Spectral gap of a quantum graph with 14 vertices and 21 wires

The wires are AB, AE, AM, BC, BD, CE, CL, DE, DJ, DK, DL, EF, EJ, FG, FI, GH, GJ, IK, IN, JL, KL of length 1. The Hamiltonian is −d²/dx², with ψ continuous and outgoing slopes that add up to zero at each vertex, so λ₁ = 0. Bound the gap λ₂. How far does it rise when two vertices are merged?

Bounds are rounded outwards (lower ones down, upper ones up). Percentages and ratios come from the printed bounds.

Cutting AM, GH or IN disconnects the graph, so rearrangement compares it only with an interval of the same length 21 (Nicaise): λ₂ ≥ π²/441 ≥ 0.0223.

From above, take ψ linear on each wire, with A = 9, B = 7, C = 4, D = 2, E = 2, F = −6, G = −7, H = −9, I = −9, J = −1, K = −3, L = 1, M = 12, N = −12.

wire | ℓ | ∫ψ′² | ∫ψ | ∫ψ²
AB | 1 | 4 | 8 | 193/3
AE | 1 | 49 | 11/2 | 103/3
AM | 1 | 9 | 21/2 | 111
BC | 1 | 9 | 11/2 | 31
BD | 1 | 25 | 9/2 | 67/3
CE | 1 | 4 | 3 | 28/3
CL | 1 | 9 | 5/2 | 7
DE | 1 | 0 | 2 | 4
DJ | 1 | 9 | 1/2 | 1
DK | 1 | 25 | −1/2 | 7/3
DL | 1 | 1 | 3/2 | 7/3
EF | 1 | 64 | −2 | 28/3
EJ | 1 | 9 | 1/2 | 1
FG | 1 | 1 | −13/2 | 127/3
FI | 1 | 9 | −15/2 | 57
GH | 1 | 4 | −8 | 193/3
GJ | 1 | 36 | −4 | 19
IK | 1 | 36 | −6 | 39
IN | 1 | 9 | −21/2 | 111
JL | 1 | 4 | 0 | 1/3
KL | 1 | 16 | −1 | 7/3
all | 21 | 332 | −2 | 1904/3

With its mean removed, λ₂ ≤ 332/(1904/3 − (−2)²/21) = 1743/3331 ≤ 0.5233.

On all such functions, ∫ψ′² − 0.51∫ψ² has the diagonal (2.49, 2.49, 2.49, 4.15, 4.15, 2.49, 2.49, 0.83, 2.49, 3.32, 2.49, 3.32, 0.83, 0.83) and the off-diagonals −1.085 for ℓ = 1. Of its pivots 2.49, 2.02, 1.91, 3.39, 1.72, 1.81, 1.84, 0.190, 0.827, −19.1, 2.27, 3.96, 0.223, 0.040, one is negative, so these functions' gap exceeds 0.51. The rest of a general ψ vanishes at the vertices, adds its energy without a cross term, and costs at least π². By Cauchy–Schwarz, 1/λ₂ ≤ 1/0.51 + 1/π², so λ₂ ≥ 0.4849. Dividing the wires into equal elements, the same two arguments give:

length | nodes | lower | upper | width/upper | time
1 | 14 | 0.493 | 0.520 | 5.2% | 1 ms
1/2 | 35 | 0.4975 | 0.5039 | 1.3% | 3 ms
1/4 | 77 | 0.4983 | 0.5000 | 0.34% | 6 ms
1/8 | 161 | 0.49860 | 0.49901 | 0.082% | 20 ms

On a wire of length ℓ, a solution of energy k² is fixed by its end values, which allows an exact count. The number of levels below k² is Σ⌊kℓ/π⌋ plus the number of negative Gaussian pivots of the vertex matrix with diagonal Σ cot kℓ and off-diagonals −1/sin kℓ.

Here every kℓ is below π, so only the pivots count.

k | pivots, A to N | count
0.70617 | 3.52, 2.84, 2.68, 4.77, 2.36, 2.51, 2.57, 0.249, 0.934, −39.8, 3.16, 5.37, 0.291, 2.2×10⁻⁵ | 1
0.70618 | 3.52, 2.84, 2.68, 4.77, 2.36, 2.51, 2.57, 0.249, 0.933, −39.8, 3.16, 5.37, 0.291, −7.6×10⁻⁵ | 2

The count alone gives 0.498676 ≤ λ₂ ≤ 0.498691, and its lower bound is 22 times the first one.

Merging is one constraint, so the new gap lies between λ₂ and λ₃. The same count gives λ₃ ≤ 0.7202, and is repeated for seven of the 91 pairs, starting where the trial ψ differs most.

merged | trial ψ at its vertices | new λ₂ ≥ | new λ₂ ≤ | change of midpoint
M with N | 12, −12 | 0.64605 | 0.64606 | +30%
A with F | 9, −6 | 0.71421 | 0.71422 | +43%
D with I | 2, −9 | 0.59943 | 0.59944 | +20%
E with G | 2, −7 | 0.57325 | 0.57326 | +15%
F with L | −6, 1 | 0.55024 | 0.55025 | +10%
F with J | −6, −1 | 0.54038 | 0.54039 | +8.4%
I with N | −9, −12 | 0.50821 | 0.50822 | +1.9%

Among these, the largest rise is 43%, for A with F.